Weighted cluster bounds for the attractive Hubbard model on the chain of linked pentagons at n = 3/2

Spin-½ electrons move on an infinite one-dimensional lattice with sites A, B, C, D and E in each cell. Each cell's bonds, with the far end's cell offset in brackets, are of four types:
  α (in pentagons): A–B, C–D
  β (in pentagons): A–E, D–E
  γ (in pentagons): B–C
  δ (links): D–A(1)
Coordination numbers are 3 for A and D, and 2 for B, C and E.

  H = −Σ_bonds t T_ij + Σ_sites U d_i,

with T_ij = Σ_σ (c†_iσ c_jσ + h.c.), n_i = n_i↑ + n_i↓ and d_i = n_i↑ n_i↓. Here t = 1 and U = −2. There are n = 3/2 electrons per site, or 15/2 per cell, and e is the ground-state energy per site. How well do clusters of 2 to 7 sites, and stars, bound e from below?

Bounds are rounded outwards (lower ones down, upper ones up), and levels are rounded down unless marked “about”; a tiny safety margin can shift even round values. Unless stated otherwise, gaps and percentages come from the printed numbers.

Single bonds. Sharing each site's terms equally among its bonds writes H − μ Σ n_i, with μ = 1, as a sum of two-site operators h.
  α, 2 per cell (1 = A, 2 = B): h = −T_12 − (2/3) d_1 − d_2 − (1/3) n_1 − 0.5 n_2. With N = 0 to 4 electrons the lowest levels are 0, −5/12 − (1/12)√145 ≥ −1.4202, −10/3, −25/12 − 0.25√17 ≥ −3.1142 and −10/3.
  β, 2 per cell (1 = A, 2 = E): the same h as α.
  γ, 1 per cell (1 = B, 2 = C): h = −T_12 − (d_1 + d_2) − 0.5(n_1 + n_2). The levels are 0, −1.5, −1.5 − 0.5√17 ≥ −3.5616, −3.5 and −4.
  δ, 1 per cell (1 = D, 2 = A): h = −T_12 − (2/3)(d_1 + d_2) − (1/3)(n_1 + n_2). The levels are 0, −4/3, −1 − (1/3)√37 ≥ −3.0276, −8/3 and −8/3.
A cell has ⟨Σ n_i⟩ = 7.5, so e ≥ [2 × (−3.3334) + 2 × (−3.3334) − 4 − 3.0276 + 1 × 7.5]/5 ≥ −2.5723.

Stars. Give each site its own terms, with μ = −0.5, and half of each of its bonds. Its neighbours then enter through a single orbital 2, with hopping ½√(Σt²).
  A and D: Σt² = 3 × 1², so h = −√0.75 T_12 − 2 d_1 + 0.5 n_1, with lowest levels 0, 0.25 − 0.25√13 ≥ −0.6514, −1.9174, −0.25 − 0.25√21 ≥ −1.3957 and −1 for N = 0 to 4.
  B and C: Σt² = 2 × 1², so h = −√0.5 T_12 − 2 d_1 + 0.5 n_1, with lowest levels 0, −0.5, −1.6486, −0.25 − 0.25√17 ≥ −1.2808 and −1 for N = 0 to 4.
  E: Σt² = 2 × 1², so h = −√0.5 T_12 − 2 d_1 + 0.5 n_1, with lowest levels 0, −0.5, −1.6486, −0.25 − 0.25√17 ≥ −1.2808 and −1 for N = 0 to 4.
So e ≥ [2 × (−1.9174) + 2 × (−1.6486) − 1.6486 − 0.5 × 7.5]/5 ≥ −2.5062.

Upper bounds come from trial states. Uncorrelated sites, filled at random so as to minimize just the on-site terms, have energy −1.5. A BCS state (on-site pair amplitudes up to 0.20) gives e ≤ −2.1425. Matrix-product states of bond dimension 16, 40 and 100 give e ≤ −2.1634, −2.1698 and −2.1705. A gap is the distance from a lower bound to −2.1705, relative to the energy −1.5 + 2.1705 = 0.6705 gained over the uncorrelated sites.

Anderson's clusters. Averaging a ground state over the lattice's symmetries keeps its energy and gives equivalent terms equal means. The equivalent sites are A ~ D and B ~ C. So if a cluster operator h has the same total coefficient, for each type of term, as one cell of H − μ Σ n_i, then 5e − 7.5μ = ⟨h⟩, which is at least the lowest level λ of h over all sectors of particle number and Sᶻ. Each bound has its own best μ, and a cluster's means refer to a mixture of the lowest states of h with the right density. Several clusters (I, II, …) may share h, and then their λ add. In equal sharing, each of them counts once for every symmetric copy that it has per cell. The table gives the lower bound on e when each total is shared equally, and when the shares are optimized. Sites are named by position, so B1 is site B of cell 1.
row | sites | shape | bonds | largest sector | equal weights | optimized | gap | seconds
(a) | A0 B0 E0; A0 B0 C0; C0 D0 A1 | path; path; path | 1α 1β; 1α 1γ; 1α 1δ | 9 | −2.6222 | −2.4514 | 42% | 0.1
(b) | A0 B0 C0; D0 E0 A1; A0 D0 E0 | path; path; path | 1α 1γ; 1β 1δ; 2β | 9 | −2.6557 | −2.4372 | 40% | <0.1
(c) | C0 D0 E0 A1; A0 B0 C0 E0; A0 B0 D0 E0 | star; path; path | 1α 1β 1δ; 1α 1β 1γ; 1α 2β | 36 | −2.5579 | −2.3862 | 32% | 0.3
(d) | C0 D0 E0 A1; A0 B0 C0 D0; A0 B0 D0 E0 | star; path; path | 1α 1β 1δ; 2α 1γ; 1α 2β | 36 | −2.6401 | −2.3750 | 30% | 0.2
(e) | B0 C0 D0 E0 A1; A0 B0 C0 D0 E0 | tree; 5-ring | 1α 1β 1γ 1δ; 2α 2β 1γ | 100 | −2.4545 | −2.2772 | 16% | 0.2
(f) | A0 B0 C0 D0 E0 A1 | 5-ring, one dangling site | 2α 2β 1γ 1δ | 400 | −2.3100 | −2.2444 | 11% | 0.3
(g) | A0 B0 C0 D0 E0 A1 B1 | 5-ring, two dangling sites | 3α 2β 1γ 1δ | 1225 | −2.3150 | −2.2228 | 7.8% | 1
(h) | D0 A1 B1 C1 D1 E1 A2 | 5-ring, two dangling sites | 2α 2β 1γ 2δ | 1225 | −2.3920 | −2.2363 | 9.8% | 0.5
With equal weights (d), (g) and (h) each lose to some smaller cluster. Optimized, (e) with 5 sites beats every equal-weight row.

Number the sites as listed, from 1. Row (a) has bonds α 12, β 13 in I, α 12, γ 23 in II and α 12, δ 23 in III. Its optimized weights, at μ = 0.9, round to
  h on I = −0.2 T_12 − 2 T_13 − 1.16 d_1 + 0.35 d_2 − 2 d_3 − 0.95 n_1 − 0.41 n_2 − 0.9 n_3.
  h on II = −0.27 T_12 − T_23 + 0.08 d_1 − 1.14 d_2 − 0.52 d_3 − 0.17 n_1 − 0.57 n_2 − 0.56 n_3.
  h on III = −1.53 T_12 − T_23 − 3.15 d_2 + 0.23 d_3 − 2.69 d_1 + 0.17 n_2 − 0.85 n_3 − 0.26 n_1.
With 0, 1, 2, … electrons the lowest levels are about 0.00, −2.93, −6.75, −7.19, −7.323, −7.325, −7.330 on I; 0.00, −1.59, −3.67, −3.91, −4.185, −4.182, −4.180 on II; 0.00, −2.02, −5.32, −6.31, −7.501, −7.36, −7.490 on III. The proved minima give e ≥ [−7.3301 − 4.1848 − 7.5008 + 0.9 × 7.5]/5 ≥ −2.4532. A separate certificate, not shown, has less rounded coefficients, and its own minima over all particle numbers give −2.4514.

Row (e) has bonds α 23, β 34, γ 12, δ 35 in I and α 12 34, β 15 45, γ 23 in II. Its optimized weights, at μ = 0.08, round to
  h on I = −0.79 T_23 − 0.66 T_34 − 0.26 T_12 − T_35 − 3.12 d_3 − 0.82 d_5 + 0.08 d_1 − 1.63 d_2 − 0.15 d_4 + 0.85 n_3 + 0.31 n_5 − 0.16 n_1 + 0.59 n_2 + 0.06 n_4.
  h on II = −1.21(T_12 + T_34)/2 − 1.34(T_15 + T_45)/2 − 0.74 T_23 − 0.06(d_1 + d_4)/2 − 2.45(d_2 + d_3)/2 − 1.85 d_5 − 1.32(n_1 + n_4)/2 − 0.59(n_2 + n_3)/2 − 0.14 n_5.
The levels are about 0.00, −0.89, −2.91, −3.15, −3.451, −3.44, −3.497, −3.497, −3.500, −2.70, −2.34 on I; 0.00, −1.74, −3.71, −4.78, −6.36, −7.38, −8.491, −8.40, −8.485, −8.40, −8.460 on II. The proved minima give e ≥ [−3.4996 − 8.4914 + 0.08 × 7.5]/5 = −2.2782. A separate certificate with less rounded coefficients gives −2.2772.

Row (f) has bonds α 12 34, β 15 45, γ 23, δ 46. Its optimized weights, at μ = 0.18, round to
  h = −0.54 T_12 − 1.46 T_34 − 0.75 T_15 − 1.25 T_45 − T_23 − T_46 + 0.26 d_1 − 3.9 d_4 − 0.36 d_6 − 1.24 d_2 − 2.76 d_3 − 2 d_5 − 0.79 n_1 + 0.52 n_4 − 0.09 n_6 − 0.41 n_2 + 0.05 n_3 − 0.18 n_5.
The levels are about 0.00, −2.29, −5.67, −7.01, −8.89, −10.24, −11.76, −12.05, −12.568, −12.573, −12.578, −11.94, −11.80. The proved minimum gives e ≥ [−12.5779 + 0.18 × 7.5]/5 ≥ −2.2456. A separate certificate with less rounded coefficients gives −2.2444.

Row (g) has bonds α 12 34 67, β 15 45, γ 23, δ 46. In its certificate, at μ = 0.05, h is the sum over rows of the coefficient times the average of the operators.
operators | equal share | mean at equal shares (uncertified) | optimized coefficient, rounded
T_ij on α bonds, total −2:
  T_12 | 1/3 | 0.95 | −0.4
  T_34 | 1/3 | 0.86 | −1.24
  T_67 | 1/3 | 0.27 | −0.36
T_ij on β bonds, total −2:
  T_15 | 1/2 | 0.66 | −0.66
  T_45 | 1/2 | 0.98 | −1.34
d_i on A and D, total −4:
  d_1 | 1/3 | 0.63 | 0.26
  d_4 | 1/3 | 0.31 | −3.45
  d_6 | 1/3 | 0.66 | −0.81
d_i on B and C, total −4:
  d_2 | 1/3 | 0.49 | −1.09
  d_3 | 1/3 | 0.57 | −2.84
  d_7 | 1/3 | 0.96 | −0.07
n_i on A and D, total −0.1:
  n_1 | 1/3 | 1.51 | −0.68
  n_4 | 1/3 | 1.03 | 0.47
  n_6 | 1/3 | 1.58 | 0.11
n_i on B and C, total −0.1:
  n_2 | 1/3 | 1.29 | −0.33
  n_3 | 1/3 | 1.44 | 0.37
  n_7 | 1/3 | 1.95 | −0.14
The terms that leave no choice add −T_23 − T_46 − 2 d_5 − 0.05 n_5.
The levels are about 0.00, −2.06, −5.17, −6.31, −8.12, −9.23, −10.43, −10.86, −11.41, −11.41, −11.492, −11.486, −11.481, −10.74, −10.50. The proved minimum gives e ≥ [−11.4919 + 0.05 × 7.5]/5 ≥ −2.2234. A separate certificate with less rounded coefficients gives −2.2228. Equal weights let ⟨T_12⟩ exceed ⟨T_67⟩ by 0.68, and the optimum brings both to about 0.70.

Reweighting (g) gains 0.0922, or 64% of its gap at equal weights. By the unrounded bounds of separate runs, reweighting only d_i gives 66% of that gain, only n_i gives 65% and only T_ij gives 35%. Reweighting all but d_i gives 74%, all but n_i gives 90% and all but T_ij gives 73%.

The gap 0.0523 of (g) splits among the terms of H by the difference of their uncertified means:
term | coefficient per site | mean in the bound | in the best trial state | part of the gap
T_ij on α bonds | −0.4 | 0.7032 | 0.8004 | −0.039
T_ij on β bonds | −0.4 | 0.9346 | 0.6747 | 0.104
T_ij on γ bonds | −0.2 | 0.4332 | 0.6075 | −0.035
T_ij on δ bonds | −0.2 | 1.2046 | 1.0866 | 0.024
d_i on A and D | −0.8 | 0.4798 | 0.4882 | −0.007
d_i on B and C | −0.8 | 0.7665 | 0.6938 | 0.058
d_i on E | −0.4 | 0.6076 | 0.7403 | −0.053

Result: −2.2228 ≤ e ≤ −2.1705, a gap of 7.8%. The lower bound comes from the separate certificate for row (g). The best mean-field energy found, −2.1425, is too high by 0.0280 to 0.0803.